Pairing of 8 active spin-½ atoms in shells of a circular trap: quasi-spin bounds

Above three frozen levels, the model keeps five levels at ε = 0, 1, 2, 3, 4 (in model units), with room for Ω = 4, 5, 6, 7, 8 time-reversed pairs. All 8 spin-½ atoms are paired (seniority 0). With p_j pairs in level j, and S₊ = Σ S_j₊ creating a pair in any state,
H = 2 p₂ + 4 p₃ + 6 p₄ + 8 p₅ − G S₊S₋, G = 0.4.
Bound the lowest energy E in this sector.

Bounds are rounded outwards (lower ones down, upper ones up), and the terms that go into them to the safe side. Gaps come from the printed numbers, unless stated otherwise.

The levels are quasi-spins 2, 5/2, 3, 7/2, 4, with S_j₊S_j₋ = p_j(Ω_j − p_j + 1). The Fermi sea p = (4, 0, 0, 0, 0) gives E ≤ 0 − 0.4·(4·1) = −1.6. The total quasi-spin is ≤ 15, so its Casimir gives S₊S₋ ≤ 4·27 = 108 and E ≥ 0 − 0.4·108 = −43.2. The state φ that attains 108 fills each level to 2/15, and has energy (2/15)·140 − 43.2 ≤ −24.53.

Schur complement. The state φ draws 4 of 30 places without replacement, so its energy variance is (4·26/29)·[880/30 − (140/30)²] ≤ 27.096. Orthogonal to φ the quasi-spin is ≤ 14, so S₊S₋ ≤ 3·26 and H ≥ 0 − 0.4·78 = −31.2. With φ's energy rounded down, the lower root of (−24.534 − E)(−31.2 − E) = 27.096 gives E ≥ −34.05.

Cooper pairs as bosons. Since p_j ≥ S_j₊S_j₋/Ω_j, Cauchy–Schwarz shows that each pair has at least the energy z, for any z < 0 with G Σ Ω_j/(2ε_j − z) ≤ 1. At z = −8.001 that sum is 0.4·(4/8.001 + 5/10.001 + 6/12.001 + 7/14.001 + 8/16.001) < 1, so E ≥ 4·(−8.001) ≥ −32.01.

Two-level pieces. Write H as a sum of four pieces, each with one step of the spectrum and a share of G, so that E is at least the sum of their minima. With q pairs above level k, a piece is tridiagonal in q, for two quasi-spins that Perron–Frobenius makes maximal.
k | piece | quasi-spins | q | lowest ≥
1 | 2 q − 0.108 S₊S₋ | 2, 13 | 0 to 4 | −5.459
2 | 2 q − 0.116 S₊S₋ | 9/2, 21/2 | 0 to 4 | −7.924
3 | 2 q − 0.108 S₊S₋ | 15/2, 15/2 | 0 to 4 | −8.711
4 | 2 q − 0.068 S₊S₋ | 11, 4 | 0 to 4 | −6.148
Piece 1 has diagonal (−0.432, −1.456, −2.048, −2.208, −1.936) and off-diagonal −0.108·(√104, √300, √432, √368). Shifted by 5.459, its pivots are 5.03, 3.76, 2.48, 1.22, 0.0042 > 0.
Piece 2 has diagonal (−2.784, −2.872, −2.496, −1.656, −0.352) and off-diagonal −0.116·(√504, √840, √912, √648). Shifted by 7.924, its pivots are 5.14, 3.73, 2.40, 1.15, 0.018 > 0.
Piece 3 has diagonal (−5.184, −3.832, −2.048, 0.168, 2.816) and off-diagonal −0.108·(√720, √1092, √1092, √720). Shifted by 8.711, its pivots are 3.53, 2.50, 1.56, 0.735, 0.096 > 0.
Summing all four, E ≥ −28.25.

Barta. No off-diagonal element of H is positive, so E is at least the least local energy Hψ/ψ of any ψ > 0. With the amplitude Π x_j^p_j on each placement of the 4 pairs, Hψ/ψ = Σ 2ε_j p_j − G[4 + (Σ p_j/x_j)(Σ (Ω_j − p_j) x_j)]. For x = 1, 0.8, 0.6667, 0.5714, 0.5, the five lowest of the 70 fillings p and the highest are
(0, 0, 0, 4, 0): 24 − 0.4·(4 + 7.00036·17.7144) ≥ −27.203
(0, 0, 0, 0, 4): 32 − 0.4·(4 + 8·18) ≥ −27.200
(0, 4, 0, 0, 0): 8 − 0.4·(4 + 5·16.8) ≥ −27.200
(4, 0, 0, 0, 0): 0 − 0.4·(4 + 4·16) ≥ −27.200
(0, 0, 4, 0, 0): 16 − 0.4·(4 + 5.99971·17.3332) ≥ −27.198
(2, 0, 0, 0, 2): 16 − 0.4·(4 + 6·17) ≥ −26.400
So E ≥ −27.203.

The projected BCS state (S₁₊ + 0.81 S₂₊ + 0.68 S₃₊ + 0.58 S₄₊ + 0.5 S₅₊)⁴|0⟩/4! has a squared norm of about 1382, the t⁴ coefficient of (1 + t)⁴ (1 + 0.6561 t)⁵ (1 + 0.4624 t)⁶ (1 + 0.3364 t)⁷ (1 + 0.25 t)⁸. It has ⟨p⟩ ≈ 1.02, 0.898, 0.793, 0.692, 0.599 and, from unrounded values, Σ 2ε_j⟨p_j⟩ ≤ 13.90926 and ⟨S₊S₋⟩ ≥ 101.99246, so E ≤ 13.90926 − 0.4·101.99246 ≤ −26.8877. Barta's least and greatest local energies Hψ/ψ for a converged ψ > 0 (70 components, 20 ms) give −26.8889 ≤ E ≤ −26.8888, with ⟨p⟩ ≈ 1.02, 0.904, 0.787, 0.686, 0.603. That upper bound is a gain of 25.2888 on the sea, of which this projected state misses 0.0043%.

The column G = 0.4 gives the gap from each lower bound above to −26.8888, as a share of that gain. The other two use their own gains, and retuned, unrounded bounds.
method | G = 0.1 | G = 0.4 | G = 1.6 | time
Casimir | 1201% | 64% | 12% | <1 ms
Schur | 1023% | 28% | 0.22% | <1 ms
bosons | 249% | 20% | 7.3% | 0.1 s
two-level pieces | 186% | 5.4% | 0.24% | 50 ms
Barta | 98% | 1.2% | 0.046% | 40 ms